Lattice gas on the layered tetragonal lattice, with V₁, V₂, V₃ and W

The infinite layered tetragonal lattice consists of the integer points (x, y, z), with metric R² = 2x² + 2y² + 3z². Each site has an occupation n = 0 or 1, and H = Σ V nᵢnⱼ + Σ W nᵢnⱼnₖ, counting each pair once, with couplings labelled by symmetry class. W acts on every image of the right triangle (0,0,0), (1,0,0), (0,0,1) (8 per site).

class | R² | example | pairs per site
1 | 2 | (0,0,0) to (1,0,0) | 2
2 | 3 | (0,0,0) to (0,0,1) | 1
3 | 4 | (0,0,0) to (1,1,0) | 2

Bound the least energy per site E₀ at each density θ from 0 to 1, for (V₁, V₂, V₃, W) = (10, −1, 1, −2), (12, 7, 4, 2), (12, 2, 1, −2), (−6, 3, 3, 1) and (−5, −1, 1, 1).

With spatial averages θ = ⟨n⟩, P = ⟨nᵢnⱼ⟩ and T = ⟨nᵢnⱼnₖ⟩, the energy per site is E = 2V₁P₁ + V₂P₂ + 2V₃P₃ + 8WT. An inequality that holds in every state of a small cluster can be averaged over all the cluster's symmetry images. That makes it a linear constraint on these moments in any configuration, periodic or not. Below, a, b, c, … are the values on a cluster's sites, in order, and brackets give the classes of their pairs. Coexisting domains of two structures attain the chord between their points (θ, E). Kanamori's method proves a chord to be E₀ by writing E minus the chord as a sum of nonnegative terms.

For (10, −1, 1, −2), E = 20P₁ − P₂ + 2P₃ − 16T. A search of periodic cells suggests these structures, with moments (θ, P₁, P₂, P₃, T):
I: the empty lattice; (0, 0, 0, 0, 0); E = 0
II: particles only at (0,0,0), with periods (0,0,1), (2,0,0), (0,2,0) (4-site cell, space group P4/mmm); (1/4, 0, 1/4, 0, 0); E = −1/4
III: particles only where x + y ≡ 0 mod 2 (2-site cell, space group P4/mmm); (1/2, 0, 1/2, 1/2, 0); E = 1/2
IV: vacancies only at (0,0,0), with periods (0,0,1), (2,0,0), (0,2,0) (4-site cell, space group P4/mmm); (3/4, 1/2, 3/4, 1/2, 1/2); E = 9/4
V: the full lattice; (1, 1, 1, 1, 1); E = 5

On the right triangle a (0,0,0), b (1,0,0), c (0,0,1) [ab in class 1; abc in T], L₁ = ⟨ab(1−c)⟩ = P₁ − T ≥ 0.
On the right triangle a (0,0,0), b (1,0,0), c (0,0,1) [ab in class 1; ac in 2; abc in T], L₂ = ⟨a(1−b)(1−c)⟩ = θ − P₁ − P₂ + T ≥ 0.
Chord I–II is exact, as E + θ = 17L₁ + L₂ + 4P₁ + 2P₃ ≥ 0.
On the square a (0,0,0), b (1,0,0), c (0,1,0), d (1,1,0) [ab, ac, bd, cd in 1; ad, bc in 3], the integer N = a+b+c+d has ⟨N⟩ = 4θ and ⟨N²⟩ = 4θ + 8P₁ + 4P₃, so (N−1)(N−2) ≥ 0 gives L₃ = 1 − 4θ + 4P₁ + 2P₃ ≥ 0.
Chord II–III is exact, as E − (3θ − 1) = 17L₁ + L₂ + L₃ ≥ 0.
On the sites of L₃, N = a+b+c+d has ⟨N⟩ = 4θ and ⟨N²⟩ = 4θ + 8P₁ + 4P₃, so (N−2)(N−3) ≥ 0 gives L₄ = 3 − 8θ + 4P₁ + 2P₃ ≥ 0.
Chord III–IV is exact, as E − (7θ − 3) = 17L₁ + L₂ + L₄ ≥ 0.
On (0,0,0), (1,1,0) [in class 3], L₅ = ⟨(1−a)(1−b)⟩ = 1 − 2θ + P₃ ≥ 0.
On (0,0,0), (1,0,0) [in class 1], L₆ = ⟨(1−a)(1−b)⟩ = 1 − 2θ + P₁ ≥ 0.
Chord IV–V is exact, as E − (11θ − 6) = 17L₁ + L₂ + 2L₅ + 4L₆ ≥ 0.

So at chemical potential μ the ground state has θ = 1/4 for −1 < μ < 3, θ = 1/2 for 3 < μ < 7 and θ = 3/4 for 7 < μ < 11. A linear program at fixed θ also bounds E₀, starting from the range that the one-site moment leaves each term alone (Fréchet's inequalities). The table gives its bound at the θ of II, III and IV as larger clusters are admitted, and the worst gap there, relative to the 45/16 by which IV beats a random arrangement with the same θ, which has E = 81/16.

θ | 1/4 | 1/2 | 3/4 | gap
each term alone (Fréchet) | −17/4 | −17/2 | −7/4 | 320%
plus L on ≤ 3 sites | −1/4 | −1/2 | 9/4 | 36%
plus L on ≤ 4 sites | −1/4 | 1/2 | 9/4 | 0

For (12, 7, 4, 2), E = 24P₁ + 7P₂ + 8P₃ + 16T. The candidates are:
I: θ = 0, E = 0
VI: particles only at (0,0,0), with periods (1,1,1), (1,−1,1), (−1,1,1) (4-site cell, space group I4/mmm); (1/4, 0, 0, 0, 0); E = 0
VII: particles only where x + y + z ≡ 0 mod 2 (2-site cell, space group I4/mmm); (1/2, 0, 0, 1/2, 0); E = 4
VIII: vacancies only at (0,0,0), with periods (1,1,1), (1,−1,1), (−1,1,1) (4-site cell, space group I4/mmm); (3/4, 1/2, 1/2, 1/2, 1/4); E = 47/2
V: θ = 1, E = 55

Chord I–VI is exact, as E = 24P₁ + 7P₂ + 8P₃ + 16T ≥ 0.
Chord VI–VII is exact, as E − (16θ − 4) = 4L₃ + 8P₁ + 7P₂ + 16T ≥ 0.
On (0,0,0), (0,0,1) [in class 2], L₇ = ⟨(1−a)(1−b)⟩ = 1 − 2θ + P₂ ≥ 0.
On the rectangle a (0,0,0), b (1,0,0), c (0,0,1), d (1,0,1), add these lines, whose means follow the arrows:
  −(a + b + c + d) → −4θ
  abc + abd + acd + bcd → 4T
Over 2⁴ states the least sum is −2, so L₈ = 1 − 2θ + 2T ≥ 0.
Chord VII–VIII is exact, as E − (78θ − 35) = 4L₄ + 8L₆ + 7L₇ + 8L₈ ≥ 0.
Chord VIII–V is exact, as E − (126θ − 71) = 16L₂ + 8L₅ + 40L₆ + 23L₇ ≥ 0.
So θ = 1/4 for 0 < μ < 16, θ = 1/2 for 16 < μ < 78 and θ = 3/4 for 78 < μ < 126.

For (12, 2, 1, −2), E = 24P₁ + 2P₂ + 2P₃ − 16T. The candidates are:
I: θ = 0, E = 0
VI: θ = 1/4, E = 0
VII: θ = 1/2, E = 1
V: θ = 1, E = 12

Chord I–VI is exact, as E = 16L₁ + 8P₁ + 2P₂ + 2P₃ ≥ 0.
Chord VI–VII is exact, as E − (4θ − 1) = 16L₁ + L₃ + 4P₁ + 2P₂ ≥ 0.
On the tetrahedron a (0,0,0), b (1,0,0), c (0,1,0), d (0,0,1) [ab, ac in 1; ad in 2; bc in 3; abd, acd in T], L₉ = ⟨abc(1−d) + ad(1−b)(1−c) + (1−a)(1−b)(1−c)⟩ = 1 − 3θ + 2P₁ + P₂ + P₃ − 2T ≥ 0.
Chord VII–V is exact, as E − (22θ − 10) = 12L₁ + 8L₆ + 2L₉ ≥ 0.
So θ = 1/4 for 0 < μ < 4 and θ = 1/2 for 4 < μ < 22. At θ = 1/2 the linear program's bound, with Fréchet's inequalities always kept, drops from 1 to −2 without L₁. No other single L matters there.

For (−6, 3, 3, 1), E = −12P₁ + 3P₂ + 6P₃ + 8T. The candidates are:
I: θ = 0, E = 0
IX: particles only where y + z ≡ 0 mod 2 (2-site cell, space group Cmmm); (1/2, 1/4, 0, 0, 0); E = −3
X: vacancies only where 2y + z ≡ 0 mod 4 (4-site cell, space group Cmmm); (3/4, 5/8, 1/2, 1/2, 3/8); E = 0
V: θ = 1, E = 5

On (0,0,0), (1,0,0), (0,1,0) [ab, ac in 1; bc in 3], (b+c−a)(b+c−a−1) ≥ 0 gives L₁₀ = θ − 2P₁ + P₃ ≥ 0.
Chord I–IX is exact, as E + 6θ = 6L₁₀ + 3P₂ + 8T ≥ 0.
On a (0,0,0), b (1,0,0), c (0,1,0), d (1,1,0), e (0,0,1), f (1,1,1), add:
  a + d − (e + f) → 0
  −(ab + ac + bd + cd) → −4P₁
  −(ae + df) → −2P₂
  bc + ef → 2P₃
  abe + ace + bdf + cdf → 4T
Over 2⁶ states the least sum is −1, so L₁₁ = 1 − 4P₁ − 2P₂ + 2P₃ + 4T ≥ 0.
Chord IX–X is exact, as E − (12θ − 9) = 7L₇ + 2L₁₀ + 2L₁₁ ≥ 0.
Chord X–V is exact, as E − (20θ − 15) = 8L₂ + 4L₅ + 11L₇ + 2L₁₀ ≥ 0.
So θ = 1/2 for −6 < μ < 12 and θ = 3/4 for 12 < μ < 20. At θ = 1/2 the linear program's bound drops from −3 to −4 without L₁₀. No other single L matters there.

For (−5, −1, 1, 1), E = −10P₁ − P₂ + 2P₃ + 8T. The candidates are:
I: θ = 0, E = 0
XI: particles only where z ≡ 0 mod 2 (2-site cell, space group P4/mmm); (1/2, 1/2, 0, 1/2, 0); E = −4
X: θ = 3/4, E = −11/4
V: θ = 1, E = −1

Chord I–XI is exact, as E + 8θ = 6L₂ + 2L₁₀ + 5P₂ + 2T ≥ 0.
Chord XI–X is exact, as E − (5θ − 13/2) = 6L₂ + 6L₇ + L₁₀ + (1/2)L₁₁ ≥ 0.
Chord X–V is exact, as E − (7θ − 8) = 8L₂ + L₅ + 7L₇ + L₁₀ ≥ 0.
So θ = 1/2 for −8 < μ < 5 and θ = 3/4 for 5 < μ < 7.

The searches whose results were kept took 0.2 s, with candidate clusters and inequalities already listed.